Testing eleven moments of four fermion modes

The c are fermion operators, and n = c†c. Does any state have these means?
  (a) ⟨n₁⟩ = 0.5, ⟨n₃⟩ = 0.5, ⟨n₄⟩ = 0.8, ⟨n₁n₂⟩ = 0.3, ⟨n₁n₄⟩ = 0, ⟨n₂n₃⟩ = 0, ⟨c†₁c₃⟩ = −0.1, ⟨n₁c†₂c₃⟩ = 0.4, ⟨n₂c†₁c₃⟩ = −0.4, ⟨n₄c†₁c₂⟩ = 0, ⟨n₄c†₂c₃⟩ = 0.1
  (b) ⟨n₁⟩ = 0.55, ⟨n₃⟩ = 0.4, ⟨n₄⟩ = 0.6, ⟨n₁n₂⟩ = 0.15, ⟨n₁n₄⟩ = 0.15, ⟨n₂n₃⟩ = 0.2, ⟨c†₁c₃⟩ = −0.25, ⟨n₁c†₂c₃⟩ = −0.25, ⟨n₂c†₁c₃⟩ = −0.5, ⟨n₄c†₁c₂⟩ = 0, ⟨n₄c†₂c₃⟩ = 0.1
  (c) ⟨n₁⟩ = 0.72, ⟨n₃⟩ = 0.52, ⟨n₄⟩ = 0.58, ⟨n₁n₂⟩ = 0.08, ⟨n₁n₄⟩ = 0.32, ⟨n₂n₃⟩ = 0.02, ⟨c†₁c₃⟩ = 0.28, ⟨n₁c†₂c₃⟩ = 0.16, ⟨n₂c†₁c₃⟩ = 0.04, ⟨n₄c†₁c₂⟩ = 0.16, ⟨n₄c†₂c₃⟩ = 0.12
  (d) ⟨n₁⟩ = 0.66, ⟨n₃⟩ = 0.04, ⟨n₄⟩ = 0.64, ⟨n₁n₂⟩ = 0.32, ⟨n₁n₄⟩ = 0.52, ⟨n₂n₃⟩ = 0.02, ⟨c†₁c₃⟩ = 0.08, ⟨n₁c†₂c₃⟩ = 0.08, ⟨n₂c†₁c₃⟩ = 0.08, ⟨n₄c†₁c₂⟩ = 0.32, ⟨n₄c†₂c₃⟩ = 0

(a) For A = x₁·n₁ + x₂·c†₂c₁ + x₃·c†₂c₃ + x₄·n₄ with real x, every state has ⟨A†A⟩ = xᵀMx ≥ 0 (the G condition). Here Mᵢⱼ is the real part of ⟨Oᵢ†Oⱼ⟩, for the operators O in A. The given means are real, so the adjoint of each operator has the same mean:
  M₁₁ = ⟨n₁⟩; M₁₂ = 0; M₁₃ = ⟨n₁c†₂c₃⟩; M₁₄ = ⟨n₁n₄⟩
  M₂₂ = ⟨n₁⟩ − ⟨n₁n₂⟩; M₂₃ = ⟨c†₁c₃⟩ − ⟨n₂c†₁c₃⟩; M₂₄ = ⟨n₄c†₁c₂⟩
  M₃₃ = ⟨n₃⟩ − ⟨n₂n₃⟩; M₃₄ = ⟨n₄c†₂c₃⟩
  M₄₄ = ⟨n₄⟩
With the given numbers, M = [[0.5, 0, 0.4, 0], [0, 0.2, 0.3, 0], [0.4, 0.3, 0.5, 0.1], [0, 0, 0.1, 0.8]]. No principal 2 × 2 minor is negative. Completing squares,
  10xᵀMx = (1/2)(2x₂ + 3x₃)² + (1/5)(5x₁ + 4x₃)² + (1/8)(x₃ + 8x₄)² − (113/40)x₃².

The squared forms are independent, so a negative coefficient makes xᵀMx negative for some x, and no state has these means. For example, A = n₁ + c†₂c₁ − c†₂c₃ demands 2⟨n₁⟩ + ⟨n₃⟩ − 2⟨c†₁c₃⟩ − ⟨n₁n₂⟩ − ⟨n₂n₃⟩ − 2⟨n₁c†₂c₃⟩ + 2⟨n₂c†₁c₃⟩ ≥ 0, but 2·0.5 + 0.5 − 2·(−0.1) − 0.3 − 2·0.4 + 2·(−0.4) = −0.2.

(b) With the given numbers, M = [[0.55, 0, −0.25, 0.15], [0, 0.4, 0.25, 0], [−0.25, 0.25, 0.2, 0.1], [0.15, 0, 0.1, 0.6]]. Completing squares,
  20xᵀMx = (1/8)(8x₂ + 5x₃)² + (1/56)(−40x₁ + 7x₃ + 16x₄)² + (1/364)(101x₁ + 52x₄)² − (2371/52)x₁².

No state has these means: A = n₁ − c†₂c₁ + 2c†₂c₃ demands 2⟨n₁⟩ + 4⟨n₃⟩ − 4⟨c†₁c₃⟩ − ⟨n₁n₂⟩ − 4⟨n₂n₃⟩ + 4⟨n₁c†₂c₃⟩ + 4⟨n₂c†₁c₃⟩ ≥ 0, but 2·0.55 + 4·0.4 − 4·(−0.25) − 0.15 − 4·0.2 + 4·(−0.25) + 4·(−0.5) = −0.25.

(c) With the given numbers, M = [[0.72, 0, 0.16, 0.32], [0, 0.64, 0.24, 0.16], [0.16, 0.24, 0.5, 0.12], [0.32, 0.16, 0.12, 0.58]]. Completing squares,
  50xᵀMx = (1/2)(8x₂ + 3x₃ + 2x₄)² + (4/9)(9x₁ + 2x₃ + 4x₄)² + (1/1611)(−5x₃ + 179x₄)² + (6697/358)x₃².

No square has a negative coefficient, which proves nothing by itself. But the means are those of 2|1100⟩ + 4|1010⟩ + 4|1001⟩ − |0110⟩ + 2|0101⟩ + 3|0011⟩ (created in the order of the modes), of squared norm 50.

(d) With the given numbers, M = [[0.66, 0, 0.08, 0.52], [0, 0.34, 0, 0.32], [0.08, 0, 0.02, 0], [0.52, 0.32, 0, 0.64]]. Completing squares,
  50xᵀMx = (4x₁ + x₃)² + (1/17)(17x₁ + 26x₄)² + (1/17)(17x₂ + 16x₄)² − (388/17)x₄².

No state has these means: A = n₁ − n₄ + c†₂c₁ − c†₂c₃ demands 2⟨n₁⟩ + ⟨n₃⟩ + ⟨n₄⟩ − 2⟨c†₁c₃⟩ − ⟨n₁n₂⟩ − 2⟨n₁n₄⟩ − ⟨n₂n₃⟩ − 2⟨n₁c†₂c₃⟩ + 2⟨n₂c†₁c₃⟩ − 2⟨n₄c†₁c₂⟩ + 2⟨n₄c†₂c₃⟩ ≥ 0, but 2·0.66 + 0.04 + 0.64 − 2·0.08 − 0.32 − 2·0.52 − 0.02 − 2·0.08 + 2·0.08 − 2·0.32 = −0.18.